Eight pairs in 16 random-matrix levels, with a coupling of finite range in energy

A grain has 16 twofold levels at ε₁, …, ε₁₆ = 0, 0.9, 1.8, 3.3, 4, 5.4, 6, 7.7, 8, 9.6, 10.4, 11.9, 12.2, 13.4, 14.5, 15. With b_i† creating a pair in level i and n_i = b_i†b_i = 0 or 1, H = Σ 2ε_i n_i − Σ G_ij b_i†b_j, where G_ij = 0.6 for |i − j| ≤ 3 and 0 beyond. Bound the lowest energy E of 16 electrons that are all paired (12,870 states).

Bounds are rounded outwards (lower ones down, upper ones up). Gaps come from the printed numbers.

The best single filling of eight levels gives E ≤ 58.2 − 4.8 = 53.4. Second-order perturbation theory lowers that by 0.6²/0.6 + 0.6²/3.8 + 0.6²/4 + 0.6²/5.2 + … (6 terms) ≈ 0.971, to 52.429, which the bounds below show to be over E. ⟨H⟩ is linear in the positive matrix P_ij = ⟨b_i†b_j⟩ of trace 8, and a single pair's energies are ≥ −1.06, 1.16, 3.06, 5.83, …, so E ≥ 8·(−1.06) = −8.48. Yang's cap of 8·9/16 = 9/2 on P's eigenvalues gives E ≥ (9/2)·(−1.06) + (7/2)·1.16 ≥ −0.71.

Projected BCS gives E ≤ 52.233 and diagonalization gives E ≤ 52.208, a gain of 1.192 on the single filling, and gaps are shares of that. Minimizing ⟨H⟩ under more and more conditions that every state obeys (⪰ 0 marks a Gram matrix) gives lower bounds:
(1) P ⪰ 0, ⟨n_i⟩ ≤ 1 and Σ⟨n_i⟩ = 8 (136 moments, 50 ms): E ≥ 30.252, gap 1842%. This optimum has |P(1,2)| = 1.00, above √((1 − ⟨n₁⟩)(1 − ⟨n₂⟩)) = √((1 − 1.00)(1 − 1.00)), which (2) forbids.
(2) Holes, ⟨b_i b_j†⟩ ⪰ 0 (136 moments, 50 ms): E ≥ 51.952, gap 21%.
(3) Positive density matrices for all 120 sets of two levels (256 moments, 0.4 s): E ≥ 51.952, no gain to these digits.
(4) ⟨n_i n_j⟩ ⪰ 0 and Σ_j ⟨n_i n_j⟩ = 8⟨n_i⟩ (256 moments, 0.4 s): E ≥ 52.179, gap 2.4%.
(5) The 32 matrices ⟨m b_i†b_j + (1 − m) b_j b_i†⟩ ⪰ 0, with m = n_k or 1 − n_k and i, j ≠ k (256 moments, 0.7 s): E ≥ 52.179, no gain to these digits.
(6) Both halves of (5) separately, with Σ_(k≠i,j) ⟨n_k b_i†b_j⟩ = 7 P_ij for i ≠ j (1,936 moments, 5 s): E ≥ 52.193, gap 1.3%.
At (5), dropping (2) gives 52.179, (3) gives 52.006 and (4) gives 52.149.

Some of the moments at some of these optima (uncertified), beside the trial states':
optimum | (1) | (2) | (4) | (6) | projected BCS | diagonalization
⟨n₁⟩ | 1.00 | 1.00 | 1.00 | 1.00 | 1.00 | 1.00
⟨n₅⟩ | 1.00 | 0.99 | 0.99 | 0.99 | 0.99 | 0.99
⟨n₆⟩ | 1.00 | 0.94 | 0.97 | 0.97 | 0.97 | 0.97
⟨n₇⟩ | 1.00 | 0.87 | 0.93 | 0.93 | 0.94 | 0.94
⟨n₈⟩ | 0.64 | 0.55 | 0.60 | 0.60 | 0.60 | 0.60
⟨n₉⟩ | 0.30 | 0.45 | 0.40 | 0.40 | 0.40 | 0.40
⟨n₁₀⟩ | 0.05 | 0.13 | 0.07 | 0.07 | 0.07 | 0.07
⟨n₁₁⟩ | 0.01 | 0.05 | 0.03 | 0.03 | 0.03 | 0.03
⟨n₁₂⟩ | 0.002 | 0.01 | 0.01 | 0.01 | 0.01 | 0.01
P(8,1) | 0.80 | 0.002 | 0.001 | 0.001 | 0.001 | 0.001
P(8,7) | 0.80 | 0.23 | 0.15 | 0.15 | 0.15 | 0.15
P(8,9) | 0.43 | 0.49 | 0.41 | 0.41 | 0.41 | 0.41
P(8,10) | 0.18 | 0.26 | 0.18 | 0.18 | 0.18 | 0.18
P(8,16) | 0.0009 | 0.002 | 0.002 | 0.002 | 0.001 | 0.002
P's top eigenvalue | 8.00 | 1.60 | 1.36 | 1.35 | 1.34 | 1.34

So E is 52.193 to 52.208, with the lower bound from step (6), whose own certificate isn't printed. Other sectors are bounded by separate runs of step (6) and of the trial states. With levels 8 and 9 blocked by single electrons (energy 7.7 + 8) and seven pairs in the rest, the total is 54.248 to 54.249. Breaking that pair changes the energy by 2.040 to 2.056, against 0.3 without interaction. With levels 7 and 9 blocked by single electrons (energy 6 + 8) and seven pairs in the rest, the total is 55.809 to 55.810. Breaking that pair changes the energy by 3.601 to 3.617, against 2 without interaction.